The 5gσ level of FBe¹²⁺ at R = 1.5 bohr

An electron in ℝ³ has H = −½Δ − 9/r_A − 4/r_B in atomic units, with A and B fixed 1.5 apart. In ξ = (r_A+r_B)/1.5 and η = (r_B−r_A)/1.5, 5gσ has axial angular momentum m = 0, no node in ξ and 4 nodes in η. We enclose the 5gσ eigenvalue E.

Bounds are rounded outwards (lower ones down, upper ones up). Gaps and percentages come from the printed numbers, unless stated otherwise.

At R = 0 the level is the 5g state of charge 13, at −169/50. 1sσ, 2pσ, 3dσ, 4fσ and 5gσ never cross, so at large R they end at −81/2 (n = 1 on A), −81/8 (n = 2 on A), −8 (n = 1 on B), −9/2 (n = 3 on A) and −81/32 (n = 4 on A), 5gσ with parabolic numbers n₁ = 0, n₂ = 3. The united-atom series −169/50 − (1352/9625)R² estimates −3.70, without proof.

With E = −(8/9)p², 2r_Ar_B(H−E) splits into
X = −∂(ξ²−1)∂ + p²(ξ²−1) − 19.5ξ on ξ > 1 and Y = −∂(1−η²)∂ + p²(1−η²) − 7.5η on |η| < 1.
Let α be X's lowest eigenvalue, and β Y's fifth. Both grow with p, and they cancel at the p of 5gσ. So any p and λ with α ≥ λ ≥ −β prove E ≥ −(8/9)p², and the reverse inequalities prove the reverse.

For a lower bound take p = 2.09 and λ = −22.5, and put ν = 19.5/2p = 975/209 and x = 4.18(ξ−1). Expand in Laguerre functions, f = e^(−x/2) Σ cₖLₖ(x). X is the diagonal 8.36(k+1/2) − ν(ν−1) − 19.5, plus D†D with D = x d/dx + x/2 − 766/209. D†D is a sum of squares that link neighbouring k. Dropping the squares that reach k ≥ 3 can only lower X + 22.5. It leaves a diagonal tail ≥ 15.1 and this form, exact in the proof and rounded here:
−9.918c₀² − 1.558c₁² + 6.802c₂² + (3.665c₀ + c₁)² + (2.665c₁ + 2c₂)².
Gaussian elimination, here and below on the exact form, gives the pivots 3.51 (c₀), 2.72 (c₁), 0.369 (c₂). Each negative one counts an eigenvalue under λ, and with no negative pivot, α ≥ −22.5.

On series Σ (2l+1)uₗPₗ(η) of Legendre polynomials, Y − 22.5 has the form Σ [(2l+1)(l²+l−30)uₗ² + 7.5(l+1)(uₗ−uₗ₊₁)² + 4.3681(l+1)(l+2)(uₗ−uₗ₊₂)²/(2l+3)]. Dropping the squares that reach l ≥ 8 leaves a tail ≥ 42 and this symmetric 8×8 band matrix:
l | diagonal | to l+1 | to l+2 | pivot
0 | −19.59 | −7.5 | −2.912 | −19.6
1 | −56.26 | −15 | −5.242 | −53.4
2 | −72.10 | −22.5 | −7.488 | −68.1
3 | −58.55 | −30 | −9.707 | −51.5
4 | −3.099 | −37.5 | −11.91 | 12.6
5 | 106.3 | −45 | −14.11 | 25.5
6 | 265.4 | −52.5 | – | 30.3
7 | 456.6 | – | – | 155
With 4 negative pivots, β ≥ 22.5 and E ≥ −(8/9)(2.09)² ≥ −3.89.

For an upper bound keep every square, but set the coefficients with k ≥ 3 or l ≥ 8 to zero, which can only raise α and β. At p = 2.06, λ = −22.5 and ν = 975/206, X + 22.5 gives
−10.55c₀² − 2.308c₁² + 5.932c₂² + (3.733c₀ + c₁)² + (2.733c₁ + 2c₂)² + (1.733c₂)²,
which is about −0.61 at (c₀, c₁, c₂) = (2, −2, 1), so α < −22.5. Y − 22.5 gives Σ [(2l+1)(l²+l−30)uₗ² + 7.5(l+1)(uₗ−uₗ₊₁)² + 4.2436(l+1)(l+2)(uₗ−uₗ₊₂)²/(2l+3)]:
l | diagonal | to l+1 | to l+2 | pivot
0 | −19.67 | −7.5 | −2.829 | −19.7
1 | −56.41 | −15 | −5.092 | −53.5
2 | −72.40 | −22.5 | −7.275 | −68.4
3 | −58.98 | −30 | −9.430 | −51.9
4 | −3.652 | −37.5 | −11.57 | 11.9
5 | 105.6 | −45 | −13.71 | 19.1
6 | 280.9 | −52.5 | – | −35.6
7 | 534.2 | – | – | 848
With 5 negative pivots, β < 22.5 and E < −3.77.

Keeping N Laguerre and L Legendre terms, and tuning p, gives these bounds on E. The spreads are the distances between the two bounds on α, and on β, at the true p.
N | L | α spread | β spread | lower | upper | gap/(−E) | time
0 | 0 | – | – | −19.3 | none | – | 4 ms
2 | 6 | 4 | 1 | −4.70 | −3.48 | 32% | 9 ms
3 | 8 | 0.3 | 0.02 | −3.872 | −3.808 | 1.7% | 10 ms
4 | 8 | 0.002 | 0.02 | −3.8330 | −3.8286 | 0.11% | 9 ms
5 | 10 | 2×10⁻⁶ | 2×10⁻⁵ | −3.8290332 | −3.8290284 | 0.00013% | 8 ms
5 | 12 | 2×10⁻⁶ | 5×10⁻⁹ | −3.82902900 | −3.82902857 | 1.1×10⁻⁵% | 9 ms
6 | 12 | 2×10⁻⁸ | 5×10⁻⁹ | −3.8290287662 | −3.8290287593 | 1.8×10⁻⁷% | 9 ms
The first row, with no squares, solves 2p + 9.75/p − 95.0625/p² = 7. With long cuts but one whole group of squares omitted, the bound is −7.41 without 7.5(1−η) (94% too low), −6.31 without D†D (65% too low) and −4.58 without p²(1−η²) (20% too low). The estimate −3.70 was 3.4% too high.

Uncertified, the eigenfunctions of X and Y for 5gσ have ⟨ξ⟩ = 1.958, ⟨ξ²⟩ = 4.231, ⟨η⟩ = −0.091 and ⟨η²⟩ = 0.498. So ⟨1/r_A⟩ = (4/3)(1.958 − 0.091)/(4.231 − 0.498) = 0.667, ⟨1/r_B⟩ = (4/3)(1.958 + 0.091)/(4.231 − 0.498) = 0.732. Their unrounded values give ⟨−½Δ⟩ = 5.10 and, by the virial theorem, dE/dR = −0.85.

Changing B's charge at R = 1.5, cuts that reach a gap of 0.01% before rounding give:
Z_B | p | N | L | E
0 | 1.4 | 5 | 9 | [−1.6202, −1.6199]
1 | 1.5 | 5 | 9 | [−2.0563, −2.0561]
2 | 1.7 | 5 | 9 | [−2.5625, −2.5623]
3 | 1.9 | 5 | 9 | [−3.1491, −3.1489]
4 | 2.1 | 5 | 9 | [−3.8292, −3.8290]
5 | 2.3 | 4 | 9 | [−4.6179, −4.6174]
6 | 2.5 | 4 | 9 | [−5.5266, −5.5263]